Is there a bond in the 7iφ state of an electron and the charges 1 and 2/3?

An electron in ℝ³ has H = −½Δ − 1/r_A − 2/(3r_B) in atomic units, with A and B fixed R apart. In ξ = (r_A+r_B)/R and η = (r_B−r_A)/R, the level that becomes 7i in the united atom, 7iφ, has axial angular momentum m = 3, no node in ξ and 3 nodes in η. With its energy E(R), does W = E + 2/(3R) have a well, or dip under its limit at infinite R?

Bounds are rounded outwards (lower ones down, upper ones up), with the well's depth rounded down and distances after "good to" up. The percentage comes from the printed numbers.

4fφ, 5gφ, 6hφ and 7iφ never cross, so at large R they end at −1/32 (n = 4 on A), −1/50 (n = 5 on A), −1/72 (n = 4 on B) and −1/72 (n = 6 on A) (in a tie B's state is lower, as it feels the larger neighbour), 7iφ with parabolic numbers n₁ = 0, n₂ = 2. There W ≈ −1/72 − 12/R² + 132/R³ (uncertified), which attracts at long range through the n = 6 state's dipole in the field of charge 2/3.

With E = −2p²/R², 2r_Ar_B(H−E) is the sum of X = −∂(ξ²−1)∂ + 9/(ξ²−1) + p²(ξ²−1) − (5/3)Rξ on ξ > 1 and Y = −∂(1−η²)∂ + 9/(1−η²) + p²(1−η²) − (1/3)Rη on |η| < 1. X's lowest eigenvalue α and Y's fourth β grow with p and cancel at the level, so 7iφ lies above a trial energy exactly when α + β > 0 there. On Laguerre and Legendre series, X and Y are diagonal plus a sum of squares. Dropping the squares beyond a cut gives exact floors under α and β, and zeroing the coefficients beyond it gives ceilings.
An uncertified scan of the curve suggests three distances, and their energies the trial value W = −0.01575, where p² = (1/3)R + 0.007875R²:
R = 60, p² ≈ 48.350: α ≥ −72.36 and β ≥ 72.57, so α + β ≥ 0.21.
R = 80, p² ≈ 77.067: α ≤ −92.5 and β ≤ 92.3, so α + β ≤ −0.2.
R = 100, p² ≈ 112.08: α ≥ −113 and β ≥ 116, so α + β ≥ 3.
So W is under −0.01575 at 80 but above it at 60 and 100, and has a minimum between. Shorter cuts at N Laguerre and L Legendre terms show how many that takes:
N | L | W(60) ≥ | W(80) ≤ | W(100) ≥ | well? | time
2 | 5 | −0.02397 | −0.01407 | −0.04398 | undecided | 5 ms
2 | 7 | −0.01797 | −0.01533 | −0.02306 | undecided | 5 ms
2 | 9 | −0.01642 | −0.01572 | −0.01724 | undecided | 5 ms
3 | 11 | −0.01570 | −0.01582 | −0.01554 | yes | 6 ms
3 | 13 | −0.01570 | −0.01582 | −0.01517 | yes | 6 ms
4 | 15 | −0.01569 | −0.01582 | −0.01516 | yes | 6 ms

Closer triples narrow it. W(70) is at least 1.3×10⁻⁵ under W(68) and 3.4×10⁻⁶ under W(72). W(70.6) is at least 5.8×10⁻⁸ under W(70.4) and 1.0×10⁻⁷ under W(70.8). So a minimum lies within 0.2 of 70.6, where W ≤ −0.01597.

Here are more enclosures along 7iφ. The kinetic energy T, and W's slope, which the virial theorem gives as −(W+T)/R from unrounded values, are uncertified.
R | E | W + 1/72 | T | slope
42 | [−0.02862, −0.02861] | [0.00114, 0.00116] | 0.0257 | −0.00031
56 | [−0.02728, −0.02727] | [−0.00149, −0.00147] | 0.0208 | −9.7×10⁻⁵
70 | [−0.02550, −0.02549] | [−0.00209, −0.00207] | 0.0161 | −2×10⁻⁶
88 | [−0.02314, −0.02313] | [−0.00168, −0.00166] | 0.0124 | 3.6×10⁻⁵
110 | [−0.02096, −0.02095] | [−0.00102, −0.00100] | 0.0125 | 2.1×10⁻⁵
180 | [−0.01795, −0.01794] | [−0.00036, −0.00034] | 0.0135 | 4.0×10⁻⁶
250 | [−0.01675, −0.01674] | [−0.00020, −0.00018] | 0.0137 | 1.5×10⁻⁶

To cover the gaps between these points, note that the product RE falls as R grows, with slope −T. So a floor under E at R keeps W ≥ −0.018 inwards as far as (RE + 2/3)/(−0.018):
E(250) ≥ −0.0168 gives RW ≥ −4.2 + 2/3, good to 197.
E(197) ≥ −0.0176 gives RW ≥ −3.4672 + 2/3, good to 156.
E(156) ≥ −0.0187 gives RW ≥ −2.9172 + 2/3, good to 126.
E(126) ≥ −0.02 gives RW ≥ −2.52 + 2/3, good to 103.
E(103) ≥ −0.0216 gives RW ≥ −2.2248 + 2/3, good to 87.
E(87) ≥ −0.0233 gives RW ≥ −2.0271 + 2/3, good to 76.
E(76) ≥ −0.0247 gives RW ≥ −1.8772 + 2/3, good to 67.3.
E(67.3) ≥ −0.0259 gives RW ≥ −1.74307 + 2/3, good to 59.9.
E(59.9) ≥ −0.0269 gives RW ≥ −1.61131 + 2/3, good to 52.5.
E(52.5) ≥ −0.0277 gives RW ≥ −1.45425 + 2/3, good to 43.8.
E(43.8) ≥ −0.0285 gives RW ≥ −1.2483 + 2/3, good to 33.
E(33) ≥ −0.0291 gives RW ≥ −0.9603 + 2/3, good to 17.
E(17) ≥ −0.0288 gives RW ≥ −0.4896 + 2/3, good to 0.
That is 13 steps. W ≥ −0.0163 takes 33 steps (0.2 s). W ≥ −0.01603 takes 74 steps (0.5 s).

So the least W for R ≤ 250 is in [−0.01603, −0.01597], a gap of 2.9% of the depth 0.00208 that comes next. 7iφ is bound by at least 0.00208 hartree (0.056 eV) against −1/72. Multiplying both charges by t, at R/t, multiplies E by t² and the repulsion by t³, so it stays bound for t < 1 + 0.00208×70.6/(2/3), which is at least 1.22.